Grand potential of free fermions on the stacked dice lattice with two types of bond at T = 1

The infinite stacked dice lattice has sites A, B and C in each cell (r₁,r₂,r₃). With a bare letter meaning cell 0, the bonds of type 1 are the translates of A–B, A–B(−1,0,0), A–B(0,−1,0), B–B(0,0,1), B–C, B–C(−1,0,0) and B–C(0,−1,0); those of type 2 are the translates of A–A(0,0,1) and C–C(0,0,1). Spinless fermions hop with the one-particle matrix h, whose elements are −1 on type 1 and −2 on type 2, with site energies 0 on A, C and 2 on B measured from the chemical potential. With Boltzmann's constant 1, bound W = 1/3 − T ln 2 − Ω, where Ω is the grand potential per site.

Bounds are rounded outwards (lower ones down, upper ones up), and the gaps between them come from the printed numbers.

Over h's eigenvalues ε, Ω = ⟨ε⟩/2 − T⟨ln 2cosh(ε/2T)⟩. So W is the mean of g(x) = ln cosh((1/2)√x) over the spectrum of x = h². As a sum of T ln(1 + x/ν²) over Matsubara frequencies ν, g has derivatives of alternating sign. The absolute entries of h map the site weights (2, 3, 2) to (17, 24, 17), at most 17/2 times as much, so x ≤ 289/4.

Summing the squares in a row of hᵏ gives the diagonal of h²ᵏ.
At A and C, h²: 2×2² + 3×1² = 11; h⁴: 11² + 2×4² + 6×3² + 6×2² + 9×1² = 240; h⁶: 2×39² + 3×28² + 6×10² + 8×8² + 6×7² + 6² + 18×5² + 6×4² + 15×2² = 7442.
At B, h²: 2² + 8×1² = 12; h⁴: 12² + 2×4² + 12×3² + 12×2² + 2×1² = 334; h⁶: 44² + 2×39² + 6×28² + 30×8² + 12×7² + 2×6² + 6×4² + 12×2² + 2×1² = 12408; h⁸: 334² + 2×176² + 12×125² + 6×100² + 2×94² + 6×92² + 12×40² + 12×24² + 24×22² + 6×16² + 12×15² + 24×12² + 20×8² + 6×4² + 2×1² = 536262.

For k = 0, 1, …, the moments mₖ = ⟨xᵏ⟩ begin 1, 34/3, 814/3, 27292/3, 1118342/3, 51834364/3, 2599641292/3, 45843028296. The means of (289/4 − x)xᵏ begin 731/12, 1095/2, 21013/2, 853505/3, 57931691/6, 381797169.

A Gauss, Radau or Lobatto rule replaces the spectrum by a few weighted nodes with the same moments up to order K, fixing none, one or both ends of x's range as nodes. The others are the roots of a polynomial that is orthogonal under the weight which vanishes at those ends. The rule integrates a Hermite interpolant of g, whose remainder has one sign, so rules with a node at 0 give lower bounds and the others upper bounds.
K = 1: Lobatto gives (43/51) g(0) + (8/51) g(289/4), so W ≥ 0.557.
   Gauss gives g(34/3), so W ≤ 1.025.
K = 2: Radau gives (643/1221) g(0) + (578/1221) g(407/17), so W ≥ 0.833.
   Radau gives 0.9629 g(6570/731) + 0.03708 g(289/4) ≈ 0.823 + 0.132, so W ≤ 0.955.
K = 3: Lobatto gives 0.44825 g(0) + 0.53770 g(19.19) + 0.014046 g(289/4) ≈ 0 + 0.8117 + 0.0500, so W ≥ 0.861.
   Gauss, from the roots of 643x² − 27100x + 132666, gives 0.8158 g(5.654) + 0.1842 g(36.49) ≈ 0.477 + 0.429, so W ≤ 0.906.
K = 4: Radau, from the roots of 66333x² − 3951985x + 41369281, gives 0.3524 g(0) + 0.5688 g(13.55) + 0.07878 g(46.03) ≈ 0 + 0.6668 + 0.2127, so W ≥ 0.879.
   Radau, from the roots of x² − 34.028x + 133.36, gives 0.7386 g(4.519) + 0.25485 g(29.509) + 0.006578 g(289/4) ≈ 0.3564 + 0.5167 + 0.0234, so W ≤ 0.897.

Gaps are relative to the last row's midpoint, W ≈ 0.887, and some odd K are skipped.
K | W ≥ | W ≤ | gap/W
5 | 0.8830 | 0.8899 | 0.78%
6 | 0.8854 | 0.8883 | 0.33%
7 | 0.8860 | 0.8873 | 0.15%
8 | 0.88654 | 0.88704 | 0.056%
10 | 0.886733 | 0.886827 | 0.011%
12 | 0.886766 | 0.886784 | 0.0020%
14 | 0.8867725 | 0.8867761 | 0.00041%
These rules and 14 exact moments took 0.4 s. The high-temperature series begins 17/12 − 407/288 + 6823/2160 − 9505907/967680 ≈ −6.661, with growing terms from the second on. At K = 8, knowing only x ≤ 289/2 gives W ≤ 0.88717, and having no ceiling W ≤ 0.88728, which multiply the gap by 1.3 and 1.5.

Now reverse the hopping's sign on the bond B–C and its translates.
At A and C, h²: 2×2² + 3×1² = 11; h⁴: 11² + 2×4² + 6×3² + 4×2² + 9×1² = 232; h⁶: 2×39² + 2×26² + 24² + 2×10² + 8×8² + 6×7² + 6² + 18×5² + 4² + 13×2² = 6530.
At B, h²: 2² + 8×1² = 12; h⁴: 12² + 2×4² + 12×3² + 8×2² + 2×1² = 318; h⁶: 44² + 2×39² + 4×26² + 2×24² + 18×8² + 12×7² + 2×6² + 8×2² + 2×1² = 10680.
The moments become 1, 34/3, 782/3, 23740/3, 280194, 32671804/3, …, first differing at m₂. With the same K for both models, it takes K = 6 to prove that this lowers Ω, by W ≥ 0.8890 against the old bound, W ≤ 0.8883.